Pairing of 22 active spin-½ fermions in momentum shells of a periodic square: quasi-spin bounds

Above three frozen levels, the model keeps four levels at ε = 0, 1, 4, 5 (in model units), with room for Ω = 4, 8, 4, 4 time-reversed pairs. All 22 spin-½ fermions are paired (seniority 0). With p_j pairs in level j, and S₊ = Σ S_j₊ creating a pair in any state,
H = 2 p₂ + 8 p₃ + 10 p₄ − G S₊S₋, G = 0.6.
Bound the lowest energy E in this sector.

Bounds are rounded outwards (lower ones down, upper ones up), and the terms that go into them to the safe side. Gaps come from the printed numbers, unless stated otherwise.

The levels are quasi-spins 2, 4, 2, 2, with S_j₊S_j₋ = p_j(Ω_j − p_j + 1). The Fermi sea p = (4, 7, 0, 0) gives E ≤ 14 − 0.6·(4·1 + 7·2) = 3.2. The total quasi-spin is ≤ 10, so its Casimir gives S₊S₋ ≤ 11·10 = 110 and E ≥ 14 − 0.6·110 = −52. The state φ that attains 110 fills each level to 11/20, and has energy (11/20)·88 − 66 ≤ −17.60.

Schur complement. The state φ draws 11 of 20 places without replacement, so its energy variance is (11·9/19)·[688/20 − (88/20)²] ≤ 78.367. Orthogonal to φ the quasi-spin is ≤ 9, so S₊S₋ ≤ 10·9 and H ≥ 14 − 0.6·90 = −40. The lower root of (−17.6 − E)(−40 − E) = 78.367 gives E ≥ −43.08.

Pair vibrations (RPA). Close the lowest two levels, with twelve pairs and energy 16. Let b = S_j₋/√Ω_j above and S_j₊/√Ω_j below. Then b†b is at most the number of excitations and [b, b†] ≤ 1, so Bogoliubov's sum of squares for true bosons, if stable, still bounds H from below. Give the bosons the coupling 0.18, and bound the other 0.42 of G by the Casimir. The modes solve
4/z + 8/(z − 2) + 4/(8 − z) + 4/(10 − z) = 1/0.18.
At z = 5.115 the left side is at most 0.782014 + 2.568219 + 1.386482 + 0.818834 < 1/0.18, so this chemical potential is stable, and the roots below that are ≤ 0.415 and 5.115. Their shifts from the closed levels give the zero-point energy, and the missing pair counts at the chemical potential, so E ≥ 16 − 5.115 − (0.415 − 0) − (5.115 − 2) − 0.42·110 ≥ −38.85.

Barta. No off-diagonal element of H is positive, so E is at least the least local energy Hψ/ψ of any ψ > 0. With the amplitude Π x_j^p_j on each placement of the 11 pairs, Hψ/ψ = Σ 2ε_j p_j − G[11 + (Σ p_j/x_j)(Σ (Ω_j − p_j) x_j)]. For x = 1, 0.88, 0.5, 0.49, the five lowest of the 114 fillings p and the highest are
(4, 3, 4, 0): 38 − 0.6·(11 + 15.41·6.36) ≥ −27.41
(4, 7, 0, 0): 14 − 0.6·(11 + 11.955·4.84) ≥ −27.32
(0, 3, 4, 4): 78 − 0.6·(11 + 19.573·8.4) ≥ −27.25
(1, 2, 4, 4): 76 − 0.6·(11 + 19.436·8.28) ≥ −27.16
(2, 1, 4, 4): 74 − 0.6·(11 + 19.3·8.16) ≥ −27.10
(0, 7, 0, 4): 54 − 0.6·(11 + 16.118·6.88) ≥ −19.14
So E ≥ −27.41.

Two-level pieces. Write H as a sum of three pieces, each with one step of the spectrum and a share of G, so that E is at least the sum of their minima. With q pairs above level k, a piece is tridiagonal in q, for two quasi-spins that Perron–Frobenius makes maximal.
k | piece | quasi-spins | q | lowest ≥
1 | 2 q − 0.084 S₊S₋ | 2, 8 | 7 to 11 | 6.755
2 | 6 q − 0.414 S₊S₋ | 6, 4 | 0 to 8 | −24.643
3 | 2 q − 0.102 S₊S₋ | 8, 2 | 0 to 4 | −8.389
Piece 1 has diagonal (7.784, 9.448, 11.448, 13.784, 16.456) and off-diagonal −0.084·(√288, √432, √420, √264). Shifted by −6.755, its pivots are 1.03, 0.718, 0.448, 0.421, 5.3 > 0.
Piece 3 has diagonal (−6.732, −5.548, −3.956, −1.956, 0.452) and off-diagonal −0.102·(√264, √420, √432, √288). Shifted by 8.389, its pivots are 1.66, 1.18, 0.740, 0.363, 0.60 > 0.
Summing all three, E ≥ −26.28.

The projected BCS state (S₁₊ + 0.85 S₂₊ + 0.5 S₃₊ + 0.43 S₄₊)¹¹|0⟩/11! has a squared norm of about 144, the t¹¹ coefficient of (1 + t)⁴ (1 + 0.7225 t)⁸ (1 + 0.25 t)⁴ (1 + 0.1849 t)⁴. It has ⟨p⟩ ≈ 2.93, 5.27, 1.54, 1.26 and, from unrounded values, Σ 2ε_j⟨p_j⟩ ≤ 35.4658 and ⟨S₊S₋⟩ ≥ 99.3331, so E ≤ 35.4658 − 0.6·99.3331 ≤ −24.134. Barta's least and greatest local energies Hψ/ψ for a converged ψ > 0 (114 components, 10 ms) give −24.145 ≤ E ≤ −24.144, with ⟨p⟩ ≈ 2.93, 5.28, 1.55, 1.24. That upper bound is a gain of 27.344 on the sea, of which this projected state misses 0.037%.

The column G = 0.6 gives the gap from each lower bound above to −24.144, as a share of that gain. The other two use their own gains, and retuned, unrounded bounds.
method | G = 0.15 | G = 0.6 | G = 2.4 | time
Casimir | 1242% | 102% | 17% | <1 ms
Schur | 1176% | 69% | 1.4% | <1 ms
bosons | 63% | 54% | 10% | 60 ms
Barta | 172% | 12% | 0.50% | 30 ms
two-level pieces | 68% | 7.8% | 0.32% | 20 ms